Stability against breakup of charges (−1, −1, −1, +2, +2) of masses (10, 3, 2, 1, 1) in a plane

Five point charges move in a continuous plane, with H = Σ pᵢ²/2mᵢ + Σᵢ<ⱼ qᵢqⱼ/rᵢⱼ and ħ = 1. Particles 1 to 5 have charges −1, −1, −1, +2, +2 and masses 10, 3, 2, 1, 1. E is the bottom of the spectrum, at zero total momentum, with identical particles symmetric in space. Labels such as 14 name groups of particles. Is there a bound state, and by how much?

All bounds are rounded outwards (lower ones down, upper ones up), with T and the required −V rounded up. Percentages come from the printed numbers and, except the first trial function's, are rounded down.

By the HVZ theorem the continuum starts at the lowest breakup into two fragments. A trial energy proves binding only against lower bounds on those. A fragment with no attraction counts as 0, and a pair with attraction −g/r and ν = 1/mᵢ + 1/mⱼ has −2g²/ν. Triples are bounded below by a verified local energy (Barta) or by their pairs, and quadruples by a splitting into triples. Upper bounds come from Gaussians or from their own breakups. Rounded outwards:
14, 15: g = 2, ν = 1.1, energy [−7.2728, −7.2727]
24, 25: g = 2, ν = 4/3, energy −6
34, 35: g = 2, ν = 1.5, energy [−5.3334, −5.3333]
124, 125: [−10.8560, −10.7979], at least 48% below its pair 14
134, 135: [−10.2099, −10.1437], at least 39% below its pair 14
145: [−7.2906, −7.2727], not shown to be below its pair 14
234, 235: [−8.9036, −8.8655], at least 47% below its pair 24
245: [−6.0157, −6.0000], not shown to be below its pair 24
345: [−5.3460, −5.3333], not shown to be below its pair 34
1234, 1235: [−12.5227, −11.1168]
1245: [−17.5531, −13.2727]
1345: [−16.2932, −12.6060]
2345: [−13.9955, −11.3333]

The breakups, up to symmetry, are:
fragments | their charges | energy
134 + 25 | 0, +1 | [−16.2099, −16.1437]
234 + 15 | 0, +1 | [−16.1764, −16.1382]
124 + 35 | 0, +1 | [−16.1894, −16.1312]
1245 + 3 | +2, −1 | [−17.5531, −13.2727]
1345 + 2 | +2, −1 | [−16.2932, −12.6060]
2345 + 1 | +2, −1 | [−13.9955, −11.3333]
1234 + 5 | −1, +2 | [−12.5227, −11.1168]
145 + 23 | +3, −2 | [−7.2906, −7.2727]
245 + 13 | +3, −2 | [−6.0157, −6.0000]
345 + 12 | +3, −2 | [−5.3460, −5.3333]
123 + 45 | −3, +4 | 0
The threshold is in [−17.5531, −16.1437]. If the lowest breakup has oppositely charged fragments, their 1/r tail binds them. So it's enough to get below the breakups whose fragments aren't oppositely charged, which lie at or above −16.2099 (134 + 25).

A first trial function is exp(−Σ aᵢⱼrᵢⱼ²), with a₁₄ = a₁₅ = 1.5, a₂₄ = a₂₅ = 1.2, a₃₄ = a₃₅ = 0.97 and the rest zero. Its kinetic energy is Σaν ≈ (2 × 1.5 × 1.1 + 2 × 1.2 × 4/3 + 2 × 0.97 × 1.5) ≈ 9.41. Each ⟨1/r⟩ is √(2π/Ω), where Ω is the pair's resistance in a network of conductances aᵢⱼ: Ω₁₂ = 0.7500, Ω₁₃ = 0.8488, Ω₁₄ = Ω₁₅ = 0.4696, Ω₂₃ = 0.9321, Ω₂₄ = Ω₂₅ = 0.5529, Ω₃₄ = Ω₃₅ = 0.6517, Ω₄₅ = 0.5450. The potential energy is 2.894 + 2.721 − 4 × 3.658 + 2.596 − 4 × 3.371 − 4 × 3.105 + 4 × 3.395 ≈ −18.75. The total, about −9.34, is 47% short of −17.5531.

Sums of such Gaussians, symmetrized and with every aᵢⱼ locally optimized as a random search adds terms, under a growing cap on their widths, give in ball arithmetic the upper bounds U. Margins are relative, and rounded down.
Gaussians | U | margin below −17.5531 | below −16.1437 (no proof) | seconds
1 | −12.85 | −26.8% | −20.5% | 0.04
4 | −16.34 | −6.92% | 1.21% | 0.2
12 | −18.41 | 4.88% | 14.0% | 0.8
35 | −19.0121 | 8.31% | 17.7% | 2.1
100 | −19.1454 | 9.07% | 18.5% | 6.3
300 | −19.1690 | 9.20% | 18.7% | 32

U first passes −17.5531 with 12 Gaussians. The system is bound, by at least 1.61. A separate splitting of H into triples gives E ≥ −28.313, so the binding energy is at most 12.2.

In the last trial state (⟨1/r⟩ is rounded so as to raise the energy, and ⟨r⟩ is uncertified):
pairs | qᵢqⱼ | ⟨1/r⟩ | ⟨r⟩ | ⟨r⟩ of the pair alone
12 | +1 | 3.9728 | 0.378 | –
13 | +1 | 3.6587 | 0.419 | –
14, 15 | −2 | 5.6996 | 0.353 | 0.275
23 | +1 | 3.2865 | 0.470 | –
24, 25 | −2 | 4.9476 | 0.393 | 0.333
34, 35 | −2 | 4.4962 | 0.425 | 0.375
45 | +4 | 2.8296 | 0.517 | –
Its potential energy is thus V ≤ −38.337, and its kinetic energy is found to be T ≤ 9.0982/m₁ + 6.0313/m₂ + 4.5638/m₃ + 6.9835/m₄ + 6.9835/m₅. For other masses the same state, best dilated, gives E ≤ −V²/(4T). That proves binding if it's below each breakup whose fragments don't have opposite charges, since a 1/r tail binds any that do. For a fragment of three or more, lighter particles keep the lower bound, and ones f times as heavy at worst multiply it by f. For example:
change | T | E ≤ | those breakups ≥ | verdict
m₁ × 0.8 | 19.397 | −18.942 | −16.210 (134 + 25) | bound
m₁ × 1.25 | 18.988 | −19.350 | −18.904 (124 + 35) | bound
m₂ × 0.8 | 19.672 | −18.677 | −16.190 (124 + 35) | bound
m₂ × 1.25 | 18.768 | −19.577 | −18.904 (124 + 35) | bound
m₃ × 0.8 | 19.740 | −18.613 | −16.210 (134 + 25) | bound
m₃ × 1.25 | 18.713 | −19.635 | −18.763 (134 + 25) | bound
m₄ × 0.8 | 20.916 | −17.567 | −16.210 (134 + 25) | bound
m₄ × 1.25 | 17.773 | −20.673 | −18.904 (124 + 35) | bound
m₄ and m₅ × 0.8 | 22.661 | −16.214 | −15.428 (124 + 35) | bound
m₄ and m₅ × 1.25 | 16.376 | −22.437 | −20.019 (14 + 235) | bound
At the original masses it's enough that −V ≥ 36.688 > √(4 × 19.170 × 17.5531). The repulsions add up to at most 22.24 and can only raise thresholds, so they could all be 7.4% stronger.